SU(2) electrons at fillings 1/5, 9/10 and 5/3 of bilayer graphene's N = 2 Landau level, above a metal gate

Electrons with two degenerate flavours on the infinite plane are confined to bilayer graphene's N = 2 Landau level, with ν particles per flux quantum. Lengths are in magnetic lengths ℓ, and energies in e²/ℓ. A metal plane at distance 2 gives each charge an opposite image. The pair potential is v(r) = 1/r − 1/√(r² + 16), with transform v̂(k) = 2π(1 − exp(−4k))/k. The level's form factor is F = 1 − (1/2)x + (1/16)x², with x = k². We bound ε, the least interaction energy per particle less the uniform mean field, over all flavour states, in this projected model.

Bounds are rounded outwards: lower ones and their terms down, and upper ones (the trial states' energies) up. Gaps and percentages come from the printed numbers.

The guiding centres Rⱼ have a structure factor s = ⟨|Σⱼ exp(ik·Rⱼ)|²⟩/N ≥ 0, averaged over angles and without the mean density's peak. Write x = k² and [f] = ∫s f exp(−x/2) dx. A particle has on average aₘ = 2ν − 2(−1)ᵐ + [Lₘ] ≥ 0 partners of relative angular momentum m, with Laguerre's Lₘ(x). Swapping a pair's flavours gives −(−1)ᵐ, so the SU(2) generators' structure factor, also nonnegative, has moments [Lₘ]′ = 3 − (3/2)aₘ for even m and −3 + (1/2)aₘ for odd m. Pairs of holes can't be negative in number either, so aₘ ≥ 12 − 12/ν for odd m and 4 − 4/ν for even m. With U = (1 − (1/2)x + (1/16)x²)² v̂/(4π), ε = ε₀ + [U]/2, where ε₀ = −½∫U exp(−x/2) dx = −0.26593, rounded down. Since s ≥ 0, any W ≤ U has [W] ≤ [U], and any Y ≥ 0 has [Y] ≥ 0. A certificate is a W whose moment the constraints bound from below. Interval arithmetic proves each inequality for all x > 0.

ν = 1/5.
W = 0.203L₀ + 0.118L₁ + 0.071L₂ + 0.022L₃ + 0.021L₄ + 0.004L₅ = 0.439 − 0.43x + 0.303x²/2 − 0.146x³/6 + 0.041x⁴/24 − 0.004x⁵/120 ≤ U

x | 0.5 | 1 | 1.5 | 2.5 | 4 | 5.7 | 9.5 | 13.8
U | 0.3900 | 0.1553 | 0.0618 | 0.0062 | 0 | 0.0068 | 0.5799 | 4.849
W | 0.2589 | 0.1378 | 0.0611 | −0.0059 | −0.0111 | 0.0066 | 0.4993 | 4.681

So [W] = 0.302 − 0.878ν + 0.203a₀ + 0.118a₁ + 0.071a₂ + 0.022a₃ + 0.021a₄ + 0.004a₅, and ε ≥ −0.26593 + 0.06320 = −0.20273.

ν = 9/10. No short certificate was found that gains much.

ν = 5/3.
W = 0.0956L₀ + 0.0495L₁ + 0.0313L₂ + 0.0116L₄ + 0.0009L₅ = 0.1889 − 0.163x + 0.1099x²/2 − 0.0554x³/6 + 0.0161x⁴/24 − 0.0009x⁵/120 ≤ U

x | 0.5 | 1 | 2.4 | 2.6 | 4 | 7.7 | 9.4 | 15
U | 0.3900 | 0.1553 | 0.0082 | 0.0046 | 0 | 0.1319 | 0.5417 | 7.383
W | 0.1200 | 0.0723 | 0.0082 | 0.0040 | −0.0108 | 0.1316 | 0.5301 | 7.211

So [W] ≥ 0.01005 + 0.0956(a₀ − 8/5) + 0.0495(a₁ − 24/5) + 0.0313(a₂ − 8/5) + 0.0116(a₄ − 8/5) + 0.0009(a₅ − 24/5), and ε ≥ −0.26593 + 0.00502 = −0.26091.

Upper bounds come from Hartree–Fock states with full flavours and one partly filled. Uniform occupation f of a flavour gives its particles fε₀. Two crystals that converged poorly, and two with nearly the same aₘ as others, are left out.

State | ν = 1/5 | ν = 9/10 | ν = 5/3
uniform occupation | −0.0531 | −0.2393 | −0.2304
stripes | −0.1515 (period 5.1) | −0.2477 (period 6.3) | −0.2500 (period 4.5)
triangular Wigner crystal | −0.1826 | −0.2503 (of holes) | −0.2543 (of holes)
triangular crystal of 2-particle bubbles | – | – | −0.2484 (of holes)
triangular crystal of 3-particle bubbles | – | – | −0.2404 (of holes)

Optimized lower bounds follow, first from the pair constraints up to a given m, and last with one group of them left out.

Constraints | ν = 1/5 | ν = 9/10 | ν = 5/3 | Time
s ≥ 0 alone | −0.2660 | −0.2660 | −0.2660 | –
m ≤ 1 | −0.2610 | −0.2660 | −0.2658 | 0.04 s
m ≤ 3 | −0.2288 | −0.2660 | −0.2635 | 0.08 s
m ≤ 5 | −0.2014 | −0.2660 | −0.2609 | 0.1 s
m ≤ 7 | −0.1993 | −0.2660 | −0.2609 | 0.1 s
m ≤ 11 | −0.1992 | −0.2658 | −0.2608 | 0.2 s
m ≤ 15 | −0.1991 | −0.2658 | −0.2607 | 0.3 s
m ≤ 19 | −0.1989 | −0.2658 | −0.2607 | 0.3 s
m ≤ 19 without aₘ ≥ 0 | −0.2660 | −0.2660 | −0.2607 | –
m ≤ 19 without the flavour channel | −0.1989 | −0.2658 | −0.2608 | –
m ≤ 19 without hole pairs | – | – | −0.2660 | –

With gaps relative to the best trial energy:
At ν = 1/5, −0.1989 ≤ ε ≤ −0.1826 (8.9%); at maximal polarization, the pair constraints of the one partly filled flavour give ε ≥ −0.1987.
At ν = 9/10, −0.2658 ≤ ε ≤ −0.2503 (6.2%); at maximal polarization, the pair constraints of the one partly filled flavour give ε ≥ −0.2507.
At ν = 5/3, −0.2607 ≤ ε ≤ −0.2543 (2.5%); at maximal polarization, the pair constraints of the one partly filled flavour give ε ≥ −0.2604.

The first amplitudes at the relaxations' optima are uncertified, and 0 means under 0.0005. They're left out for ν = 9/10.

m | 0 | 1 | 2 | 3 | 4 | 5 | 6 | 7
pseudopotential Vₘ | 0.401 | 0.274 | 0.200 | 0.127 | 0.109 | 0.0755 | 0.0587 | 0.0477
ν = 1/5: aₘ with pair constraints | 0 | 0 | 0 | 0 | 0 | 0 | 0 | 0
in the best trial state | 0 | 0.01 | 0 | 0.17 | 0 | 0.71 | 0 | 1.38
ν = 5/3: aₘ with pair constraints | 1.60 | 4.80 | 1.60 | 5.06 | 1.60 | 4.80 | 2.42 | 5.10